Which orbitals need the T2′ condition

Example 1: the molecule C₂H₅ClOSi (SMILES CC(=[SiH2])OCl) with its O–C2–Si–H9 dihedral at 135°, in the valence orbitals of 6-31G

The molecule C₂H₅ClOSi (SMILES CC(=[SiH2])OCl, with its heavy atoms numbered from the left), turned about its C2–Si bond so that the dihedral O–C2–Si–H9 is 135° (from 164°). Its nuclei are fixed at these points, in Å:
C1 −0.791 1.798 0.325
C2 −0.036 0.514 0.55
Si −0.433 −0.729 1.819
O 0.928 0.176 −0.203
Cl 0.437 −0.524 −2.033
H6 −1.503 1.983 1.125
H7 −1.321 1.731 −0.625
H8 −0.092 2.63 0.252
H9 −0.684 −0.39 3.215
H10 −0.239 −2.132 1.507
We keep 30 electrons in 25 localized RHF/6-31G valence orbitals, freeze 26 core electrons and leave out everything beyond the span of the intrinsic atomic orbitals (built on a minimal ANO-RCC basis). Filled in Hartree–Fock: 1 = σ(C1–C2), 2 = σ(C1–H6), 3 = σ(C1–H7), 4 = σ(C1–H8), 5 = σ(C2–Si), 6 = π(Si–C2–O), 7 = σ(C2–O), 8 = σ(Si–H9), 9 = σ(Si–H10), 10 = sp(O), 11 = p(O), 12 = σ(O–Cl), 13 = s(Cl), 14 = p(Cl), 15 = p′(Cl). Empty: 16 = σ*(C1–C2), 17 = σ*(C1–H6), 18 = σ*(C1–H7), 19 = σ*(C1–H8), 20 = π*(C2–Si), 21 = σ*(C2–Si), 22 = σ*(C2–O), 23 = σ*(C2–O–Cl), 24 = σ*(Si–H9), 25 = σ*(Si–H10).

H is the Hamiltonian in these orbitals, defined by its integrals rounded to doubles, and E₀ is its lowest singlet energy, in this finite basis and not the continuum. Energies are in millihartree, measured from the Hartree–Fock energy, rounded to −901.61377 hartree. Hartree–Fock means the solution that our iterations reach, which need not be the lowest. Bounds are proved, rounding errors included, and other numbers are only computed. The bounds are rounded outwards, and the windows between them come from the printed numbers, as do percentages. A solve can stop short of its optimum, usually by under 0.1 millihartree, so two solves of the same program can differ slightly.

A lower bound L comes from a semidefinite program that writes H − L as a sum of squares, plus terms that vanish at this electron number and spin. The P, Q and G conditions supply the squares O†O in which O is a sum of terms a_p a_q (P), of terms a†_p a†_q (Q), or of terms a†_p a_q and a constant (G). The T2′ condition supplies (C + u)†(C + u) + (C + v)(C + v)†, whose three-body parts cancel. Here C is a sum of cubic terms a†_p a_q a_r, and u and v are sums of single annihilators. We use the doublet part of T2′, in which C has spin ½ and is a sum of terms E_pq a_r, where E_pq = a†_p↑ a_q↑ + a†_p↓ a_q↓. The dual program minimizes the energy over one- and two-electron density matrices that give the vanishing terms a zero mean and no allowed square a negative one. No real state need have these relaxed density matrices. A square's mean is a quadratic form in its coefficients, so each condition says that this form's matrix has no negative eigenvalue. To write it, we normal-order the terms with respect to Hartree–Fock, and count distinct products of spin-orbital operators as orthonormal.

An upper bound comes from a trial state, for which we try two or more choices of orbitals and starting point, suggested by a rough solve with T2′, and keep the most promising. Apart from the bound, we compute the state's second-order perturbation correction, from a random sample of its terms if there are too many to sum.

A selected-CI trial state of about 1.9 million determinants in localized orbitals gives E₀ ≤ −282.2, and second-order perturbation theory would lower its energy by 1.9. P, Q and G give E₀ ≥ −388.4, so the window between the bounds is 106.2 wide.

The whole T2′ matrix has rows for 25³ = 15625 index triples pqr. It gives E₀ ≥ −288.3, a window of 6.1. To see which orbitals it needs, we now allow only the triples with all three indices in a set A, and let u and v range over all orbitals. Each round tries adding each group of orbitals to A, and also loosening the rule so that a triple needs one index fewer in A, and keeps the change that gains most per new triple. We stop once we have 94% of the whole matrix's gain or 70% of its triples, or when only one group is left. A group's change in occupation is the sum of |occupation − Hartree–Fock occupation| over its orbitals.
group | orbitals | change in occupation in the trial state | in the relaxed density matrices of P, Q and G
σ(C1–C2) | 1, 16 | 0.053 | 0.085
C–H bonds | 2–4, 17–19 | 0.136 | 0.198
σ(C2–Si) | 5, 21 | 0.069 | 0.108
π(Si–C2–O) | 6 | 0.125 | 0.156
σ(C2–O) | 7, 22 | 0.056 | 0.077
Si–H bonds | 8, 9, 24, 25 | 0.109 | 0.168
filled(O) | 10, 11 | 0.047 | 0.092
σ(O–Cl) | 12 | 0.232 | 0.238
filled(Cl) | 13–15 | 0.006 | 0.012
π(C2–Si) | 20 | 0.264 | 0.315
σ(C2–O–Cl) | 23 | 0.142 | 0.189

Before trying a change, we find the lowest and the fifth-lowest eigenvalue of the enlarged T2′ matrix at the present relaxed density matrices, in thousandths. A negative eigenvalue is a violation, and any above −0.05 is shown as 0. We also find the excess pair energy: how much lower the relaxed density matrices put the mean of H's double excitations ij → ab, from occupied to empty orbitals, than the trial state does. It counts the excitations whose four indices would contain an allowed triple for the first time. We leave it out where it is negligible for every change, and altogether if the relaxed one-electron density matrix, with either none or all of the triples, is far from the trial state's.

We start with σ(O–Cl) and π(C2–Si), where the trial state changes the occupations most. That allows 2³ = 8 triples and gives E₀ ≥ −388.4, a window of 106.2.

Round 1, with A = {12, 20}.
change | new triples | lowest eigenvalue | fifth | excess pair energy
σ(C1–C2) | 56 | 0 | 0 | 5.7
C–H bonds | 504 | −11.1 | −9.5 | 21.2
σ(C2–Si) | 56 | −2.1 | 0 | 7.3
π(Si–C2–O) | 19 | 0 | 0 | 1.1
σ(C2–O) | 56 | −0.7 | 0 | 4.8
Si–H bonds | 208 | −13.5 | −8.5 | 14.4
filled(O) | 56 | 0 | 0 | 1.2
filled(Cl) | 117 | 0 | 0 | 0.1
σ(C2–O–Cl) | 19 | −4.1 | 0 | 2.1
looser rule | 276 | −0.3 | 0 | 7.2
Gains (here and below, from the unrounded bounds), largest first: C–H bonds 5.1, Si–H bonds 2.8, σ(C1–C2) 0.00, σ(C2–Si) 0.00, π(Si–C2–O) 0.00, σ(C2–O) 0.00, filled(O) 0.00, filled(Cl) 0.00, σ(C2–O–Cl) 0.00, looser rule 0.00.
We add Si–H bonds, which allows 6³ = 216 triples and gives E₀ ≥ −385.6, a window of 103.4.

Round 2, with A = {8, 9, 12, 20, 24, 25}.
change | new triples | lowest eigenvalue | fifth | excess pair energy
σ(C1–C2) | 296 | −3.3 | −2.2 | 6.8
C–H bonds | 1512 | −14.4 | −11.7 | 21.9
σ(C2–Si) | 296 | −16.7 | −12.8 | 12.0
π(Si–C2–O) | 127 | −6.9 | −4.6 | 2.9
σ(C2–O) | 296 | −2.6 | −1.5 | 5.8
filled(O) | 296 | −5.0 | −1.9 | 2.1
filled(Cl) | 513 | −0.4 | −0.1 | 0.1
σ(C2–O–Cl) | 127 | −7.1 | −3.0 | 3.0
looser rule | 2052 | −20.9 | −14.0 | 11.1
Gains, largest first: looser rule 10.7, σ(C2–Si) 8.1, C–H bonds 6.1, π(Si–C2–O) 1.1, filled(O) 0.57, σ(C2–O–Cl) 0.50, σ(C1–C2) 0.44, σ(C2–O) 0.39, filled(Cl) 0.06.
We add σ(C2–Si), which allows 8³ = 512 triples and gives E₀ ≥ −377.5, a window of 95.3.

Round 3, with A = {5, 8, 9, 12, 20, 21, 24, 25}.
change | new triples | lowest eigenvalue | fifth | excess pair energy
σ(C1–C2) | 488 | −8.0 | −4.8 | 12.7
C–H bonds | 2232 | −18.1 | −14.1 | 23.1
π(Si–C2–O) | 217 | −9.9 | −5.8 | 4.2
σ(C2–O) | 488 | −6.3 | −4.0 | 10.0
filled(O) | 488 | −6.6 | −3.2 | 3.1
filled(Cl) | 819 | −0.8 | −0.3 | 0.2
σ(C2–O–Cl) | 217 | −10.5 | −4.4 | 4.4
looser rule | 3264 | −22.5 | −14.9 | 14.6
Gains, largest first: looser rule 12.7, C–H bonds 8.1, π(Si–C2–O) 3.1, σ(C1–C2) 2.3, σ(C2–O) 2.0, filled(O) 2.0, σ(C2–O–Cl) 1.7, filled(Cl) 0.21.
We add π(Si–C2–O), which allows 9³ = 729 triples and gives E₀ ≥ −374.5, a window of 92.3.

Round 4, with A = {5, 6, 8, 9, 12, 20, 21, 24, 25}.
change | new triples | lowest eigenvalue | fifth | excess pair energy
σ(C1–C2) | 602 | −10.7 | −6.6 | 14.2
C–H bonds | 2646 | −19.5 | −16.4 | 23.8
σ(C2–O) | 602 | −8.6 | −5.3 | 12.9
filled(O) | 602 | −8.8 | −4.6 | 4.0
filled(Cl) | 999 | −1.0 | −0.4 | 0.2
σ(C2–O–Cl) | 271 | −18.5 | −9.5 | 9.6
looser rule | 3888 | −29.3 | −20.0 | 18.3
Gains, largest first: looser rule 15.4, C–H bonds 9.9, σ(C1–C2) 4.0, σ(C2–O–Cl) 3.5, σ(C2–O) 3.4, filled(O) 3.2, filled(Cl) 0.28.
We add σ(C2–O–Cl), which allows 10³ = 1000 triples and gives E₀ ≥ −370.9, a window of 88.7.

Round 5, with A = {5, 6, 8, 9, 12, 20, 21, 23–25}.
change | new triples | lowest eigenvalue | fifth | excess pair energy
σ(C1–C2) | 728 | −14.3 | −8.9 | 17.0
C–H bonds | 3096 | −21.9 | −18.8 | 24.9
σ(C2–O) | 728 | −14.3 | −8.0 | 13.8
filled(O) | 728 | −12.2 | −6.6 | 5.6
filled(Cl) | 1197 | −2.2 | −0.9 | 0.5
looser rule | 4500 | −29.6 | −20.8 | 18.8
Gains, largest first: looser rule 20.6, C–H bonds 13.0, σ(C1–C2) 6.5, σ(C2–O) 6.4, filled(O) 4.7, filled(Cl) 0.52.
We add σ(C1–C2), which allows 12³ = 1728 triples and gives E₀ ≥ −364.4, a window of 82.2.

Round 6, with A = {1, 5, 6, 8, 9, 12, 16, 20, 21, 23–25}.
change | new triples | lowest eigenvalue | fifth | excess pair energy
C–H bonds | 4104 | −31.2 | −28.7 | 28.9
σ(C2–O) | 1016 | −19.0 | −10.7 | 14.0
filled(O) | 1016 | −13.0 | −7.6 | 4.8
filled(Cl) | 1647 | −2.2 | −0.9 | 0.5
looser rule | 5616 | −30.5 | −23.2 | 16.8
Gains, largest first: C–H bonds 31.4, looser rule 30.2, σ(C2–O) 15.2, filled(O) 8.1, filled(Cl) 0.80.
We add σ(C2–O), which allows 14³ = 2744 triples and gives E₀ ≥ −349.2, a window of 67.0.

Round 7, with A = {1, 5–9, 12, 16, 20–25}.
change | new triples | lowest eigenvalue | fifth | excess pair energy
C–H bonds | 5256 | −33.3 | −31.5 | 27.6
filled(O) | 1352 | −14.2 | −8.5 | 4.6
filled(Cl) | 2169 | −2.4 | −1.1 | 0.6
looser rule | 6468 | −27.6 | −18.6 | 11.0
Gains, largest first: C–H bonds 39.2, looser rule 29.1, filled(O) 15.7, filled(Cl) 1.5.
We add filled(O), which allows 16³ = 4096 triples and gives E₀ ≥ −333.5, a window of 51.3.

Round 8, with A = {1, 5–12, 16, 20–25}.
change | new triples | lowest eigenvalue | fifth | excess pair energy
C–H bonds | 6552 | −35.0 | −33.2 | 26.6
filled(Cl) | 2763 | −3.0 | −1.6 | 0.6
looser rule | 6912 | −23.0 | −16.8 | 7.2
Gains, largest first: C–H bonds 42.5, looser rule 18.3, filled(Cl) 2.4.
We add C–H bonds, which allows 22³ = 10648 triples and gives E₀ ≥ −291.1, a window of 8.9.

So 68% of the triples gain 97.3 of the possible 100.1, or 97%.

Example 2: silanol with its O–Si bond stretched to 2.40 Å, in 6-31G*

The definitions and methods carry over from above, with every symbol now referring to this example.

Silanol (H₄OSi, SMILES O[SiH3]), with its O–Si bond stretched from 1.63 to 2.40 Å. Its nuclei are fixed at these points, in Å:
O 0.136 −1.594 0
Si −0.025 0.8 0
H3 −0.633 −2.156 0
H4 −0.741 1.262 −1.191
H5 1.377 1.183 0
H6 −0.741 1.262 1.191
We keep 14 electrons in 34 localized RHF/6-31G* orbitals, and freeze 12 core electrons. Filled in Hartree–Fock: 1 = sp(O), 2 = pz(O), 3 = σ(O–Si), 4 = σ(O–H3), 5 = σ(Si–H4), 6 = σ(Si–H5), 7 = σ(Si–H6). Empty: 8 = σ*(O–Si), 9 = σ*(O–H3), 10 = σ*(Si–H4), 11 = σ*(Si–H5), 12 = σ*(Si–H6). Outer (empty, and beyond the valence shells): 13–21 = s, px, py, pz, dxy, dyz, dz², dxz, dx²−y² on O; 22–30 = s, px, py, pz, dxy, dyz, dz², dxz, dx²−y² on Si; 31 = s on H3; 32 = s on H4; 33 = s on H5; 34 = s on H6.

Energies are in millihartree, measured from the Hartree–Fock energy, rounded to −366.00484 hartree.

A selected-CI trial state of about 1.8 million determinants in localized orbitals gives E₀ ≤ −303.4, and second-order perturbation theory would lower its energy by 3.2. P, Q and G give E₀ ≥ −384.4, so the window between the bounds is 81.0 wide.

The whole T2′ matrix has rows for 34³ = 39304 index triples pqr. It gives E₀ ≥ −309.8, a window of 6.4. To see which orbitals it needs, we now allow only the triples with all three indices in a set A, and let u and v range over all orbitals. Each round tries adding each group of orbitals to A, and keeps the change that gains most.
group | orbitals | change in occupation in the trial state | in the relaxed density matrices of P, Q and G
filled(O) | 1, 2 | 0.066 | 0.149
σ(O–Si) | 3, 8 | 0.190 | 0.288
σ(O–H3) | 4, 9 | 0.061 | 0.080
Si–H bonds | 5–7, 10–12 | 0.174 | 0.271
outer(O) | 13–21 | 0.066 | 0.087
outer(Si) | 22–30 | 0.034 | 0.059
outer(H) | 31–34 | 0.010 | 0.014

We start with σ(O–Si) and Si–H bonds, where the trial state changes the occupations most. That allows 8³ = 512 triples and gives E₀ ≥ −382.0, a window of 78.6.

Round 1, with A = {3, 5–8, 10–12}.
change | new triples | lowest eigenvalue | fifth | excess pair energy
filled(O) | 488 | −7.9 | −5.5 | 3.6
σ(O–H3) | 488 | −4.5 | −2.3 | 6.8
outer(O) | 4401 | −4.7 | −2.5 | 9.1
outer(Si) | 4401 | −13.6 | −6.1 | 10.5
outer(H) | 1216 | −1.7 | −0.9 | 1.5
Gains (here and below, from the unrounded bounds), largest first: outer(Si) 13.2, outer(O) 1.8, filled(O) 1.4, outer(H) 0.95, σ(O–H3) 0.54.
We add outer(Si), which allows 17³ = 4913 triples and gives E₀ ≥ −368.8, a window of 65.4.

Round 2, with A = {3, 5–8, 10–12, 22–30}.
change | new triples | lowest eigenvalue | fifth | excess pair energy
filled(O) | 1946 | −9.2 | −5.3 | 4.3
σ(O–H3) | 1946 | −5.5 | −3.3 | 7.1
outer(O) | 12663 | −5.0 | −3.8 | 9.3
outer(H) | 4348 | −3.3 | −1.2 | 1.5
Gains, largest first: outer(O) 5.1, outer(H) 4.7, filled(O) 3.5, σ(O–H3) 1.8.
We add outer(O), which allows 26³ = 17576 triples and gives E₀ ≥ −363.7, a window of 60.3.

Round 3, with A = {3, 5–8, 10–30}.
change | new triples | lowest eigenvalue | fifth | excess pair energy
filled(O) | 4376 | −9.4 | −6.4 | 19.6
σ(O–H3) | 4376 | −10.2 | −5.0 | 14.6
outer(H) | 9424 | −3.7 | −1.4 | 1.8
Gains, largest first: filled(O) 12.9, σ(O–H3) 9.7, outer(H) 6.3.
We add filled(O), which allows 28³ = 21952 triples and gives E₀ ≥ −350.8, a window of 47.4.

Round 4, with A = {1–3, 5–8, 10–30}.
change | new triples | lowest eigenvalue | fifth | excess pair energy
σ(O–H3) | 5048 | −14.6 | −7.6 | 11.3
outer(H) | 10816 | −3.3 | −1.3 | 1.7
Gains, largest first: σ(O–H3) 30.9, outer(H) 7.3.
We add σ(O–H3), which allows 30³ = 27000 triples and gives E₀ ≥ −319.9, a window of 16.5.

So 69% of the triples gain 64.5 of the possible 74.6, or 86%.

Example 3: the molecule CH₅NSe (SMILES C=[SeH]N) with its C–Se bond stretched to 2.35 Å, in the valence orbitals of 6-31G

The definitions and methods carry over from above, with every symbol now referring to this example.

The molecule CH₅NSe (SMILES C=[SeH]N), with its C–Se bond stretched from 1.78 to 2.35 Å. Its nuclei are fixed at these points, in Å:
C −0.007 1.233 −1.652
Se 0.053 −0.449 −0.012
N −0.078 0.667 1.476
H4 −0.857 1.904 −1.618
H5 0.231 0.843 −2.631
H6 −1.288 −1.074 0.504
H7 0.075 0.147 2.336
H8 0.639 1.385 1.386
We keep 20 electrons in 17 localized RHF/6-31G valence orbitals, freeze 32 core electrons and leave out everything beyond the span of the intrinsic atomic orbitals (built on a minimal ANO-RCC basis). Filled in Hartree–Fock: 1 = sp(C), 2 = σ(C–Se), 3 = σ(C–H4), 4 = σ(C–H5), 5 = sp(Se), 6 = σ(Se–N), 7 = σ(Se–H6), 8 = sp(N), 9 = σ(N–H7), 10 = σ(N–H8). Empty: 11 = σ*(C–Se), 12 = σ*(C–H4), 13 = σ*(C–H5), 14 = σ*(Se–N), 15 = σ*(Se–H6), 16 = σ*(N–H7), 17 = σ*(N–H8).

Energies are in millihartree, measured from the Hartree–Fock energy, rounded to −2494.44930 hartree.

A selected-CI trial state of about 500,000 determinants in localized orbitals gives E₀ ≤ −163.8, and second-order perturbation theory would lower its energy by 0.19. P, Q and G give E₀ ≥ −215.1, so the window between the bounds is 51.3 wide.

The whole T2′ matrix has rows for 17³ = 4913 index triples pqr. It gives E₀ ≥ −165.8, a window of 2.0. To see which orbitals it needs, we now allow only the triples with at least two indices in a set A, and let u and v range over all orbitals. Each round tries adding each group of orbitals to A, and also loosening the rule so that a triple needs one index fewer in A, and keeps the change that gains most per new triple.
group | orbitals | change in occupation in the trial state | in the relaxed density matrices of P, Q and G
sp(C) | 1 | 0.078 | 0.144
σ(C–Se) | 2, 11 | 0.144 | 0.263
σ(C–H4) | 3, 12 | 0.046 | 0.067
σ(C–H5) | 4, 13 | 0.045 | 0.067
sp(Se) | 5 | 0.013 | 0.022
σ(Se–N) | 6, 14 | 0.106 | 0.157
σ(Se–H6) | 7, 15 | 0.116 | 0.145
sp(N) | 8 | 0.010 | 0.032
σ(N–H7) | 9, 16 | 0.047 | 0.062
σ(N–H8) | 10, 17 | 0.047 | 0.060

We start with σ(C–Se), where the trial state changes the occupations most. That allows 2³ + 3·2²·15 = 188 triples and gives E₀ ≥ −214.9, a window of 51.1.

Round 1, with A = {2, 11}.
change | new triples | lowest eigenvalue | fifth | excess pair energy
sp(C) | 217 | −8.7 | −5.9 | 5.3
σ(C–H4) | 500 | −10.5 | −8.4 | 7.0
σ(C–H5) | 500 | −10.6 | −8.5 | 7.1
sp(Se) | 217 | −2.2 | −1.1 | 1.9
σ(Se–N) | 500 | −10.5 | −7.3 | 7.1
σ(Se–H6) | 500 | −18.7 | −10.7 | 5.2
sp(N) | 217 | −2.4 | −1.5 | 1.9
σ(N–H7) | 500 | −6.9 | −4.5 | 5.1
σ(N–H8) | 500 | −6.3 | −4.4 | 4.7
looser rule | 1350 | −22.7 | −12.6 | 5.2
Gains (here and below, from the unrounded bounds), largest first: looser rule 12.0, σ(C–H5) 7.2, σ(C–H4) 7.0, σ(Se–H6) 3.0, σ(Se–N) 1.8, σ(N–H7) 1.8, σ(N–H8) 1.7, sp(C) 1.6, sp(Se) 0.33, sp(N) 0.15.
We add σ(C–H5), which allows 4³ + 3·4²·13 = 688 triples and gives E₀ ≥ −207.7, a window of 43.9.

Round 2, with A = {2, 4, 11, 13}.
change | new triples | lowest eigenvalue | fifth | excess pair energy
sp(C) | 337 | −11.8 | −6.4 | 3.8
σ(C–H4) | 716 | −12.1 | −9.2 | 5.8
sp(Se) | 337 | −2.3 | −1.5 | 2.0
σ(Se–N) | 716 | −12.0 | −7.6 | 7.2
σ(Se–H6) | 716 | −20.1 | −11.4 | 5.5
sp(N) | 337 | −2.9 | −1.9 | 2.0
σ(N–H7) | 716 | −8.4 | −5.1 | 5.2
σ(N–H8) | 716 | −8.4 | −5.1 | 4.8
looser rule | 2028 | −20.8 | −12.3 | 5.3
Gains, largest first: looser rule 15.4, σ(C–H4) 10.1, sp(C) 5.9, σ(Se–H6) 4.8, σ(Se–N) 3.4, σ(N–H7) 2.3, σ(N–H8) 2.1, sp(Se) 0.76, sp(N) 0.44.
We add sp(C), which allows 5³ + 3·5²·12 = 1025 triples and gives E₀ ≥ −201.8, a window of 38.0.

Round 3, with A = {1, 2, 4, 11, 13}.
change | new triples | lowest eigenvalue | fifth | excess pair energy
σ(C–H4) | 788 | −9.4 | −7.3 | 3.2
sp(Se) | 379 | −3.0 | −1.9 | 2.0
σ(Se–N) | 788 | −13.0 | −8.7 | 6.8
σ(Se–H6) | 788 | −18.0 | −11.7 | 4.8
sp(N) | 379 | −4.5 | −2.9 | 1.9
σ(N–H7) | 788 | −9.2 | −6.1 | 5.1
σ(N–H8) | 788 | −10.3 | −6.1 | 4.9
looser rule | 2160 | −17.4 | −12.2 | 3.8
Gains, largest first: looser rule 13.4, σ(C–H4) 9.5, σ(Se–H6) 5.4, σ(Se–N) 4.6, σ(N–H7) 2.9, σ(N–H8) 2.8, sp(Se) 1.2, sp(N) 0.79.
We add σ(C–H4), which allows 7³ + 3·7²·10 = 1813 triples and gives E₀ ≥ −192.3, a window of 28.5.

Round 4, with A = {1–4, 11–13}.
change | new triples | lowest eigenvalue | fifth | excess pair energy
sp(Se) | 427 | −3.0 | −1.7 | 1.8
σ(Se–N) | 860 | −11.9 | −7.5 | 6.4
σ(Se–H6) | 860 | −15.8 | −10.2 | 4.2
sp(N) | 427 | −4.8 | −2.5 | 1.9
σ(N–H7) | 860 | −8.6 | −5.9 | 5.0
σ(N–H8) | 860 | −10.0 | −5.9 | 4.8
looser rule | 2100 | −14.1 | −9.6 | 2.8
Gains, largest first: looser rule 7.3, σ(Se–H6) 4.8, σ(Se–N) 4.6, σ(N–H7) 3.1, σ(N–H8) 3.0, sp(Se) 1.4, sp(N) 1.0.
We add σ(Se–H6), which allows 9³ + 3·9²·8 = 2673 triples and gives E₀ ≥ −187.4, a window of 23.6.

Round 5, with A = {1–4, 7, 11–13, 15}.
change | new triples | lowest eigenvalue | fifth | excess pair energy
sp(Se) | 427 | −3.0 | −2.2 | 1.2
σ(Se–N) | 836 | −9.9 | −7.1 | 5.5
sp(N) | 427 | −4.0 | −2.8 | 2.1
σ(N–H7) | 836 | −9.1 | −6.2 | 5.0
σ(N–H8) | 836 | −9.7 | −6.3 | 5.4
looser rule | 1728 | −11.0 | −7.0 | 2.9
Gains, largest first: looser rule 7.2, σ(Se–N) 6.4, σ(N–H8) 4.3, σ(N–H7) 4.1, sp(Se) 2.0, sp(N) 1.6.
We add σ(Se–N), which allows 11³ + 3·11²·6 = 3509 triples and gives E₀ ≥ −181.0, a window of 17.2.

So 71% of the triples gain 34.1 of the possible 49.3, or 69%.